A hexomino in the magnetic field B = 2.5

· ■ ■ ■
■ ■ · ·
■ · · ·

These unit squares have the origin at the picture's lower left corner. Bound the lowest eigenvalue λ₁ of the continuum (−i∇ − A)², with curl A = B and hard walls.

Bounds, including that on |A|, are rounded outwards (lower ones down, upper ones up). Percentages come from the printed bounds.

The flux is 2.5×6/2π = 2.39 quanta. Take A = B(0.1x − 0.6y + 0.8, 0.4x − 0.1y − 0.5).

hull corner | A/B | squared
(4, 2) | (0, 0.9) | 0.81
(4, 3) | (−0.6, 0.8) | 1
(1, 3) | (−0.9, −0.4) | 0.97
(0, 2) | (−0.4, −0.7) | 0.65
(0, 0) | (0.8, −0.5) | 0.89
(1, 0) | (0.9, −0.1) | 0.82

So |A| ≤ 1B, and by the triangle inequality no √λₙ moves faster than 1 per unit of B. If the bound so carried for level n exceeds Ritz value n − 1, Lehmann–Goerisch restores tight lower bounds below n. Each step thus spends at least one level. At B = 0, where Lehmann–Goerisch starts the chain from Liu's bound on a higher level, 8.1890 ≤ λ₁ ≤ 8.1903. Each row carries one bound to the next field, checks it against the Ritz value below it, and encloses λ₁ there.

at the old B | new B | carried bound | Ritz | λ₁
λ₁₅ ≥ 46.69 | 0.16 | (√46.69 − 0.16)² ≥ 44.52 | λ₁₄ ≤ 44.21 | 8.189 to 8.192
λ₁₄ ≥ 43.98 | 0.32 | (√43.98 − 0.16)² ≥ 41.88 | λ₁₃ ≤ 41.48 | 8.192 to 8.195
λ₁₃ ≥ 41.34 | 0.44 | (√41.34 − 0.12)² ≥ 39.81 | λ₁₂ ≤ 39.35 | 8.196 to 8.198
λ₁₂ ≥ 39.06 | 0.68 | (√39.06 − 0.24)² ≥ 36.11 | λ₁₁ ≤ 35.77 | 8.206 to 8.209
λ₁₁ ≥ 35.47 | 0.88 | (√35.47 − 0.2)² ≥ 33.12 | λ₁₀ ≤ 32.82 | 8.218 to 8.221
λ₁₀ ≥ 32.62 | 1.08 | (√32.62 − 0.2)² ≥ 30.37 | λ₉ ≤ 30.17 | 8.233 to 8.236
λ₉ ≥ 29.86 | 1.24 | (√29.86 − 0.16)² ≥ 28.13 | λ₈ ≤ 27.96 | 8.247 to 8.250
λ₈ ≥ 27.74 | 1.4 | (√27.74 − 0.16)² ≥ 26.08 | λ₇ ≤ 25.80 | 8.264 to 8.267
λ₇ ≥ 25.74 | 2.02 | (√25.74 − 0.62)² ≥ 19.83 | λ₆ ≤ 19.73 | 8.345 to 8.349
λ₆ ≥ 19.70 | 2.2 | (√19.70 − 0.18)² ≥ 18.13 | λ₅ ≤ 17.95 | 8.374 to 8.378
λ₅ ≥ 17.92 | 2.5 | (√17.92 − 0.3)² ≥ 15.47 | λ₄ ≤ 14.59 | 8.4285 to 8.4317

After 11 steps with 1401 quintic functions (2.6 s), 8.4285 ≤ λ₁ ≤ 8.4317, a width of 1.3% of the magnetic shift, which is about 8.4317 − 8.1890 = 0.2427. Also 10.33 ≤ λ₂ ≤ 10.34 and 12.30 ≤ λ₃ ≤ 12.31. The Landau bound λ₁ ≥ B reaches 30% of λ₁, and the diamagnetic bound, which is the field-free 8.1890, reaches 97%. Uncertified, the field-free state has the position covariance C ≈ [0.2626, 0.1807; 0.1807, 0.2375], so its shift B² det C/tr C ≈ 0.371 in the best linear gauge is 1.53 times the true one.